Onsager's lower bound for Fl¹³⁺

The flerovium ion Fl¹³⁺ has 101 electrons and a fixed nucleus, with H = Σᵢ(−½∇ᵢ² − 114/rᵢ) + W (continuum, nonrelativistic, atomic units), where W sums 1/rᵢⱼ over 5050 pairs. Bound its lowest energy E by replacing W with a one-electron potential.

Bounds are rounded outwards (lower ones down, upper ones up). Gaps and percentages come from the printed numbers.

The Hartree–Fock determinant [Rn] 5f¹⁴ 6d ²D gives E ≤ −42646. Its repulsion, 14956, is a spherical Hartree energy of 15560 less X = 604 for exchange and self-interaction. Dropping W leaves hydrogenic shells with 2, 8, 18, 32 and 41 electrons, so E ≥ −114²(2/2 + 8/8 + 18/18 + 32/32 + 41/50) ≥ −62641.

Smear each electron into a unit cloud ∝ exp(−|x − xᵢ|²/s²). By Newton's theorem two clouds repel by at most 1/rᵢⱼ, and the 101 clouds minus any screening charge σ have positive Coulomb energy, a square that we drop. If σ is a sum of Gaussians with charges q and radii a,

W ≥ Σᵢu(rᵢ) − D,  u(r) = Σq erf(r/√(a² + s²))/r − 1/(√(2π)s),  D = ΣΣqq′/√(π(a² + a′²)).

The electrons are now independent, so E is at least the sum of the 101 lowest levels of −½∇² − 114/r + u, less D. One Gaussian, with q = 78, a = 0.18 and s = 0.046, makes u = 78 erf(r/√0.034516)/r − 1/(0.046√(2π)) and D = 78²/(0.18√(2π)) ≤ 13484.25. Sturm counts bound the levels from below, per electron: 1s² −6034.00, 2s² −1173.70, 2p⁶ −1169.71, 3s² −321.31, 3p⁶ −314.02, 3d¹⁰ −298.57, 4s² −106.54, 4p⁶ −100.18, 4d¹⁰ −86.41, 4f¹⁴ −62.39, 5s² −57.82, 5p⁶ −55.07, 5d¹⁰ −49.55, 5f¹⁴ −41.30, 6s² −38.67, 6p⁶ −37.28, 5g −34.78, so E ≥ −31353.38 − 13484.25 ≥ −44838.

Mean radii run from 0.013 to 1.2, so let each electron take, at each r, the allowed s that makes u largest. Each row refits the parameters (the first four rows start from the later ones), and its gap is measured from −42646.

Gaussians in σ | total charge | allowed widths | E ≥ | gap | gap/X | seconds
1 | 78 | 0.046 | −44838 | 2192 | 3.63 | 0.7
6 | 100.96 | 0.037 | −43935 | 1289 | 2.13 | 0.4
5 | 101 | 0.022, 0.077 | −43477 | 831 | 1.38 | 0.6
6 | 101.2 | 0.017, 0.043, 0.13 | −43355 | 709 | 1.17 | 0.7
1 | 76.6 | all | −44455 | 1809 | 3.00 | 0.3
2 | 92.9 | all | −43409 | 763 | 1.26 | 0.4
3 | 98.5 | all | −43257 | 611 | 1.01 | 0.9
4 | 100.1 | all | −43238 | 592 | 0.980 | 1
5 | 100.1 | all | −43236 | 590 | 0.977 | 2
6 | 101.1 | all | −43235 | 589 | 0.975 | 2

Of the first row's gap, more Gaussians alone remove 41%, free widths alone 17%, and both 73%.

With the single width 0.037, (q, a) = (0.76, 0.03), (3.9, 0.046), (11.9, 0.072), (33.4, 0.17), (38.5, 0.47), (12.5, 0.9) gives D ≤ 14831.26 and, per electron, the lower bounds 1s² −5930.57, 2s² −1104.57, 2p⁶ −1091.51, 3s² −307.07, 3p⁶ −295.50, 3d¹⁰ −269.41, 4s² −98.72, 4p⁶ −92.33, 4d¹⁰ −78.94, 4f¹⁴ −58.69, 5s² −37.26, 5p⁶ −34.36, 5d¹⁰ −28.70, 5f¹⁴ −21.20, 6s² −20.55, 6p⁶ −19.49, 6d −17.61, so E ≥ −29103.19 − 14831.26 ≥ −43935.

The last row's (q, a) = (1.5, 0.012), (4.8, 0.033), (12.6, 0.075), (32, 0.18), (37.4, 0.46), (12.8, 0.93) gives D ≤ 15429.20 (the unrounded sum of self-energies near 74.8, 279, 844, 2270, 1213, 70.3 and cross terms near 231, 281, 300, 138, 23.3, 833, 947, 439, 74.5, 2333, 1141, 195, 2734, 488, 521). At a few radii, with one term for each Gaussian and the smeared electron's self-energy last, adding the terms as rounded:

r | best s | u(r) | screened charge 114 − ru
0.01 | 0.0095 | 97 + 153 + 187 + 200 + 92 + 16 − 42 = 703 | 107.0
0.03 | 0.015 | 49 + 121 + 177 + 198 + 92 + 16 − 27 = 626 | 95.2
0.1 | 0.033 | 15.0 + 47.9 + 115.4 + 179.3 + 90.1 + 15.5 − 12.1 = 451.1 | 68.9
0.3 | 0.081 | 5.0 + 16.0 + 42.0 + 103.3 + 79.3 + 15.0 − 4.9 = 255.7 | 37.3
1 | 0.30 | 1.50 + 4.80 + 12.60 + 32.00 + 37.03 + 10.91 − 1.33 = 97.51 | 16.5
3 | 1.2 | 0.50 + 1.60 + 4.20 + 10.66 + 12.45 + 4.24 − 0.33 = 33.32 | 14.0

Its lowest levels, beside those of the bare nucleus:

subshell | electrons | −114²/2n² | level ≥ | running sum
1s | 2 | −6498 | −5809.15 | −11618.30
2s | 2 | −1625 | −1066.45 | −13751.20
2p | 6 | −1625 | −1041.61 | −20000.86
3s | 2 | −722 | −297.99 | −20596.84
3p | 6 | −722 | −284.73 | −22305.22
3d | 10 | −722 | −259.21 | −24897.32
4s | 2 | −406 | −92.15 | −25081.62
4p | 6 | −406 | −85.45 | −25594.32
4d | 10 | −406 | −72.61 | −26320.42
4f | 14 | −406 | −54.48 | −27083.14
5s | 2 | −260 | −29.88 | −27142.90
5p | 6 | −260 | −26.85 | −27304.00
5d | 10 | −260 | −21.24 | −27516.40
5f | 14 | −260 | −13.88 | −27710.72
6s | 2 | −181 | −11.68 | −27734.08
6p | 6 | −181 | −10.49 | −27797.02
6d | 1 | −181 | −8.41 | −27805.43

So E ≥ −27805.43 − 15429.20 ≥ −43235, and the gap of 589 is 1.4% of the upper bound's size and 3.9% of the repulsion. Deleting each Gaussian in turn, without refitting, costs 74, 357, 1278, 3469, 1594 and 76.

Evaluating each step in the determinant splits the gap (uncertified):

source | first row | last row
smearing | 824 | 255
square: clouds about their spherical mean | 499 | 328
square: that mean minus σ | 762 | 2
the rest: orbital relaxation, mesh and rounding | 107 | 4

The hole energy, u minus the potential of σ, stands in for exchange. Per electron:

orbital | ⟨r⟩ | s there | exchange | hole energy | ratio
1s | 0.013 | 0.010 | −40.4 | −61.7 | 1.5
2s | 0.055 | 0.022 | −17.2 | −29.9 | 1.7
2p | 0.046 | 0.020 | −17.2 | −33.0 | 1.9
3s | 0.13 | 0.040 | −9.19 | −16.5 | 1.8
3p | 0.13 | 0.040 | −9.08 | −17.4 | 1.9
3d | 0.11 | 0.035 | −8.97 | −18.5 | 2.1
4s | 0.28 | 0.075 | −5.08 | −9.32 | 1.8
4p | 0.27 | 0.073 | −4.93 | −9.53 | 1.9
4d | 0.26 | 0.070 | −4.68 | −9.73 | 2.1
4f | 0.24 | 0.065 | −4.35 | −9.90 | 2.3
5s | 0.54 | 0.14 | −2.73 | −5.01 | 1.8
5p | 0.55 | 0.15 | −2.57 | −4.95 | 1.9
5d | 0.58 | 0.15 | −2.26 | −4.72 | 2.1
5f | 0.64 | 0.17 | −1.75 | −4.21 | 2.4
6s | 1.1 | 0.34 | −1.04 | −2.27 | 2.2
6p | 1.1 | 0.34 | −0.881 | −2.14 | 2.4
6d | 1.2 | 0.38 | −0.750 | −1.87 | 2.5

Summed over the determinant's electrons, hole energies overshoot exchange by 43, 120, 160, 164, 78 and 11 in shells n = 1, 2, 3, 4, 5 and 6. The gap is 75 times the 6d orbital's binding energy, 7.86, far too coarse for ionization energies.